Ising frustrated two-leg ladder, with J₁, J₂, J₃ and h

Each cell of an infinite frustrated two-leg ladder has spins a and b, each ±1. A prime marks a spin of the previous cell. The energy is the sum over cells of w = J₁ab + J₂(aa′ + bb′) + J₃(ab′ + ba′) − h(a + b). Bound the least energy per cell, E₀, over all sequences, for (J₁, J₂, J₃, h) = (5, 9, 1, 4), (4, 1, 1, 7) and (2, 6, 1, 3).

Write a cell (a, b) as U = ++, X = +−, Y = −+ or D = −−. A sequence is a walk v → v′ on 4 states, the last cell, and w(x) is the cost of appending x. For any function u, u(v′) − u(v) telescopes, so E₀ ≥ min [w + u(v′) − u(v)] over all steps. Any cycle's mean cost is an upper bound, and the best u reaches the minimum mean cycle.

For (5, 9, 1, 4), no step is cheaper than appending U to D, so E₀ ≥ 5 − 18 − 2 − 8 = −23. Let fₖ(v) = min [w + fₖ₋₁(v′)], with f₀ = 0, be the least cost of k steps from v.

v | w(U) | w(X) | w(Y) | w(D) | f₁ | f₂ | f₃ | f₄
U | 17 | −5 | −5 | −7 | −7 | −30 | −47 | −68
X | −3 | 11 | −21 | 13 | −21 | −42 | −63 | −84
Y | −3 | −21 | 11 | 13 | −21 | −42 | −63 | −84
D | −23 | −5 | −5 | 33 | −23 | −30 | −53 | −70

Cutting the walk into free pieces of k steps gives E₀ ≥ min fₖ/k = −23, −21, −21, −21. Karp's algorithm finds the cycle (XY), which gives E₀ ≤ −21, leaving gaps of 3.7%, 0, 0, 0. Gaps are relative to the full range of the energy per cell, from the minimum to the maximum mean cycle, 54. Take u = min [fₖ + 21k] over k = 0 to 4. Then no excess Δ = w + u(v′) − u(v) + 21 is negative:

v | u | Δ(U) | Δ(X) | Δ(Y) | Δ(D)
U | 0 | 38 | 16 | 16 | 12
X | 0 | 18 | 32 | 0 | 32
Y | 0 | 18 | 0 | 32 | 32
D | −2 | 0 | 18 | 18 | 54

Δ vanishes along Y → X → Y, which repeats (XY), so E₀ = 2J₃ − J₁ − 2J₂ = −21. No other cycle ties. A cheapest fault, …(XY) Y (XY)…, pays 32 on Y → Y. Now vary h ≥ 0 alone. As E₀ is concave, certificates at the crossings and limits (not shown) prove the whole table.

a ground state | E₀ | range
(XY) | −21 | 0 ≤ h ≤ 21
(UX) | −h | 21 ≤ h ≤ 25
(U) | 25 − 2h | h ≥ 25

For (4, 1, 1, 7), no step is cheaper than appending U to D, so E₀ ≥ 4 − 2 − 2 − 14 = −14.

v | w(U) | w(X) | w(Y) | w(D) | f₁ | f₂ | f₃ | f₄
U | −6 | −4 | −4 | 14 | −6 | −14 | −20 | −28
X | −10 | −4 | −4 | 18 | −10 | −16 | −24 | −30
Y | −10 | −4 | −4 | 18 | −10 | −16 | −24 | −30
D | −14 | −4 | −4 | 22 | −14 | −20 | −28 | −34

So E₀ ≥ min fₖ/k = −14, −10, −28/3, −17/2. Karp's algorithm finds the cycle (UX), which gives E₀ ≤ −7, leaving gaps of 24%, 10%, 8.0%, 5.2%. Gaps are relative to the full range, 29. Take u = min [fₖ + 7k] over k = 0 to 4. Then no excess Δ = w + u(v′) − u(v) + 7 is negative:

v | u | Δ(U) | Δ(X) | Δ(Y) | Δ(D)
U | 0 | 1 | 0 | 0 | 14
X | −3 | 0 | 3 | 3 | 21
Y | −3 | 0 | 3 | 3 | 21
D | −7 | 0 | 7 | 7 | 29

Δ vanishes along X → U → X, which repeats (UX), so E₀ = −h = −7. Other cycles, such as (UY), have no excess either. In all, 4 steps on 3 states lie on such cycles. The largest eigenvalue of their adjacency matrix is the root 1.4142 of x² − 2, whose logarithm, 0.347, is the residual entropy per cell. Now vary h ≥ 0 alone.

a ground state | E₀ | range
(X) | −4 | 0 ≤ h ≤ 4
(UX) | −h | 4 ≤ h ≤ 8
(U) | 8 − 2h | h ≥ 8

For (2, 6, 1, 3), no step is cheaper than appending U to D, so E₀ ≥ 2 − 12 − 2 − 6 = −18.

v | w(U) | w(X) | w(Y) | w(D) | f₁ | f₂ | f₃ | f₄
U | 10 | −2 | −2 | −6 | −6 | −24 | −30 | −48
X | −4 | 8 | −12 | 8 | −12 | −24 | −36 | −48
Y | −4 | −12 | 8 | 8 | −12 | −24 | −36 | −48
D | −18 | −2 | −2 | 22 | −18 | −24 | −42 | −48

So E₀ ≥ min fₖ/k = −18, −12, −14, −12. Karp's algorithm finds the cycle (UD), which gives E₀ ≤ −12, leaving gaps of 18%, 0, 5.9%, 0. Gaps are relative to the full range, 34. Take u = min [fₖ + 12k] over k = 0 to 4. Then no excess Δ = w + u(v′) − u(v) + 12 is negative:

v | u | Δ(U) | Δ(X) | Δ(Y) | Δ(D)
U | 0 | 22 | 10 | 10 | 0
X | 0 | 8 | 20 | 0 | 14
Y | 0 | 8 | 0 | 20 | 14
D | −6 | 0 | 16 | 16 | 34

Δ vanishes along D → U → D, which repeats (UD), so E₀ = J₁ − 2J₂ − 2J₃ = −12. The only other such cycle, (XY), shares no state with it, so there is no residual entropy. Now vary h ≥ 0 alone.

a ground state | E₀ | range
(UD) | −12 | 0 ≤ h ≤ 12
(UX) | −h | 12 ≤ h ≤ 16
(U) | 16 − 2h | h ≥ 16